Choosing moments to bound the energy of a C₉H₉ anion with one square in the Hubbard model

The neutral parent is C₉H₉, with the SMILES [CH2]C=CC1=CC(C=C)=C1. Its nine carbons, numbered in that order, have one π orbital each, and the nine bonds are 1–2–…–8, 4–9 and 6–9. The Hamiltonian is H = −t Σ hᵢⱼ + U Σ nᵢ↑nᵢ↓, where hᵢⱼ = Σσ (c†ᵢσ cⱼσ + h.c.) hops along a bond. Here t = 1 and U = 1, so energies are in units of t.

E₀ is the lowest energy of this finite lattice model with 10 π electrons. Which of 10 families of constraints raise a lower bound on it most cheaply?

Bounds are rounded outwards (lower ones down, upper ones up). Unless stated otherwise, gaps and percentages come from the printed numbers.

The Hückel levels are ±2.2957, ±1.5509, ±1.0918, ±0.3638 and 0, so 10 free electrons close a shell below a gap of 0.3638, at a total of −10.60. With the interaction, the best determinant found gives E₀ ≤ −7.737512, and a Lanczos vector of spin 0 over 15,876 determinants gives E₀ ≤ −7.911283. Their difference, 0.173771, serves as the correlation energy.

A ground state makes the matrix ⟨A†B⟩ positive semidefinite for A, B in any list of operators, and has ⟨A†(Σnᵢ − 10)⟩ = 0, so the least ⟨H⟩ under these conditions is a lower bound. The first list has 1, cᵢσ, nᵢ, nᵢ↑nᵢ↓, cᵢ↑cᵢ↓, the spins Sᵢ and their adjoints. Averaging over spin rotations and the symmetry (5↔9) leaves 218 unknown moments, and the bound is −9.604460. No state has the optimal moments found. They make atom 2 empty, single and double with probabilities p₀ = 0.000, p₁ = 1.000 and p₂ = 0.000, for which Cauchy–Schwarz limits √(⟨h₁₂⟩² + ⟨h₂₃⟩²) to √(8p₁)(√p₀ + √p₂) = 0.00, yet they have √(1.714² + 1.008²) = 1.99.

At atom 4 the equations of motion are
  [c₄↑, H] = −c₃↑ − c₅↑ − c₉↑ + n₄↓c₄↑,
  [n₄↓c₄↑, H] = n₄↓c₄↑ − (n₄↓c₃↑ − S⁻₄c₃↓ + c†₃↓c₄↑c₄↓) − (n₄↓c₅↑ − S⁻₄c₅↓ + c†₅↓c₄↑c₄↓) − (n₄↓c₉↑ − S⁻₄c₉↓ + c†₉↓c₄↑c₄↓).
They suggest some of these 10 candidates, each taken together with adjoints, spin-rotated images and i ↔ j:
- Hubbard operators: nᵢ↓cᵢ↑ on the 9 atoms
- bond hops: c†ᵢσ cⱼσ′ on the 9 bonds
- spin-dressed electrons: Sᶻᵢcⱼ↑ + S⁻ᵢcⱼ↓ on the 9 bonds
- charge-dressed electrons: nᵢcⱼ↑ on the 9 bonds
- electron triples: cᵢ↑cᵢ↓cⱼ↑ on the 9 bonds
- spin-dressed Hubbard operators: Sᶻᵢ(nⱼ↓ − ½)cⱼ↑ + S⁻ᵢ(nⱼ↑ − ½)cⱼ↓ on the 9 bonds
- distant spin dressings: Sᶻᵢcₖ↑ + S⁻ᵢcₖ↓ on the 9 pairs i, k two bonds apart
- distant pairs: cᵢσ cₖσ′ on the 9 pairs i, k two bonds apart
- two-site density matrices: ρ ⪰ 0 on the 9 bonds
- three-site density matrices: ρ ⪰ 0 on the 11 connected triples

Each round tries every candidate left. The table gives the share of the remaining gap that it closes, and in brackets the moments that it adds. Of those that close at least 2% and a third of the round's largest share, the best per added moment is kept. A row ends when its family is kept. We stop after six rounds. Figures for sets whose bounds aren't printed use unrounded values.

candidate | round 1 | round 2 | round 3 | round 4 | round 5 | round 6
Hubbard operators | 84% (86) | 75% (65)
bond hops | 68% (233) | 50% (219) | 3% (219) | 11% (195) | 5% (173) | 4% (143)
spin-dressed electrons | 0% (197) | 47% (176) | 60% (264) | 64% (400)
charge-dressed electrons | 48% (197) | 25% (176) | 17% (264) | 21% (420) | 14% (507) | 18% (435)
electron triples | 0% (130) | 3% (116) | 0% (116) | 0% (116) | 0% (108) | 0% (64)
spin-dressed Hubbard operators | 0% (225) | 20% (204) | 11% (264) | 21% (446) | 30% (508) | 28% (428)
distant spin dressings | 0% (183) | 8% (183) | 55% (240)
distant pairs | 0% (102) | 2% (102) | 3% (89) | 0% (81) | 0% (81) | 0% (73)
two-site density matrices | 38% (21)
three-site density matrices | 70% (533) | 52% (512) | 40% (492) | 34% (464) | 26% (384)

round | added | moments | largest block | seconds for the kept set | E₀ ≥ | gap/correlation energy
1 | two-site density matrices | 239 | 16 | 0.3 | −8.969516 | 609%
2 | Hubbard operators | 304 | 16 | 0.5 | −8.178149 | 154%
3 | distant spin dressings | 544 | 29 | 1.1 | −8.031762 | 69%
4 | spin-dressed electrons | 944 | 43 | 2.6 | −7.955013 | 25%
5 | three-site density matrices | 1328 | 43 | 5.2 | −7.943761 | 19%
6 | spin-dressed Hubbard operators | 1756 | 57 | 9.1 | −7.934707 | 13%

The spin-dressed electrons work together with the two-site density matrices: they raise the bound by under 0.001 in round 1, but by 0.502 in round 2. Once the Hubbard operators are in, the gain from three-site density matrices falls from 0.548 to 0.108. Leaving one family out of the final set multiplies its gap by 1.00 (two-site density matrices), 5.9 (Hubbard operators), 2.1 (distant spin dressings), 3.0 (spin-dressed electrons), 1.32 (three-site density matrices) and 1.39 (spin-dressed Hubbard operators).

Here are some uncertified moments of the optima found, beside the symmetry-averaged trial state's. Some spin correlations are left out.

moment | round 1 | round 2 | round 6 | trial state
⟨n₁⟩ | 1.000 | 1.122 | 1.024 | 1.002
⟨n₂⟩ | 1.000 | 1.053 | 1.008 | 1.001
⟨n₃⟩ | 1.003 | 1.117 | 1.024 | 0.999
⟨n₄⟩ | 1.007 | 1.116 | 1.029 | 1.014
⟨n₅⟩ | 1.465 | 1.152 | 1.407 | 1.460
⟨n₁↑n₁↓⟩ | 0.091 | 0.211 | 0.195 | 0.192
⟨n₂↑n₂↓⟩ | 0.091 | 0.236 | 0.214 | 0.211
⟨n₃↑n₃↓⟩ | 0.059 | 0.226 | 0.217 | 0.209
⟨n₄↑n₄↓⟩ | 0.062 | 0.255 | 0.227 | 0.225
⟨n₅↑n₅↓⟩ | 0.472 | 0.202 | 0.462 | 0.509
⟨h₁₂⟩ | 1.542 | 1.542 | 1.639 | 1.677
⟨h₂₃⟩ | 1.237 | 1.132 | 1.032 | 0.989
⟨h₃₄⟩ | 1.257 | 1.188 | 1.367 | 1.423
⟨h₄₅⟩ | 0.922 | 0.896 | 0.832 | 0.808
⟨h₅₆⟩ | 0.953 | 0.970 | 1.025 | 1.051
⟨S₁·S₂⟩ | – | – | −0.332 | −0.344
⟨S₂·S₃⟩ | – | – | −0.129 | −0.114
⟨S₃·S₄⟩ | – | – | −0.225 | −0.241
⟨S₄·S₅⟩ | – | – | −0.084 | −0.069

The mean occupations per one-electron orbital, each rounded on its own, are:

level | round 1 | round 2 | round 6 | trial state
−2.2957 | 1.996 | 1.998 | 1.993 | 1.993
−1.5509 | 1.998 | 1.996 | 1.986 | 1.985
−1.0918 | 1.978 | 1.980 | 1.979 | 1.978
−0.3638 | 1.974 | 1.933 | 1.939 | 1.955
0.0000 | 2.000 | 1.323 | 1.865 | 1.986
0.3638 | 0.024 | 0.717 | 0.184 | 0.050
1.0918 | 0.027 | 0.031 | 0.025 | 0.025
1.5509 | 0.002 | 0.014 | 0.015 | 0.016
2.2957 | 0.002 | 0.007 | 0.013 | 0.013

With the multipliers checked in interval arithmetic, the families kept give −7.934707 ≤ E₀ ≤ −7.911283. For other values of U, here is the bracket with the first list and Hubbard operators, and the share of it that one more family closes.

U | 2 | 4 | 8 | 16
E₀ ≤ | −5.584 | −1.945 | 3.643 | 12.706
E₀ ≥ | −6.299 | −3.126 | 2.057 | 10.939
bond hops | 2% | 4% | 2% | 1%
spin-dressed electrons | 49% | 49% | 51% | 54%
charge-dressed electrons | 12% | 15% | 22% | 36%
electron triples | 0% | 0% | 0% | 0%
spin-dressed Hubbard operators | 5% | 8% | 16% | 30%
distant spin dressings | 44% | 40% | 36% | 32%
distant pairs | 0% | 0% | 0% | 0%
two-site density matrices | 3% | 8% | 28% | 53%
three-site density matrices | 44% | 52% | 62% | 74%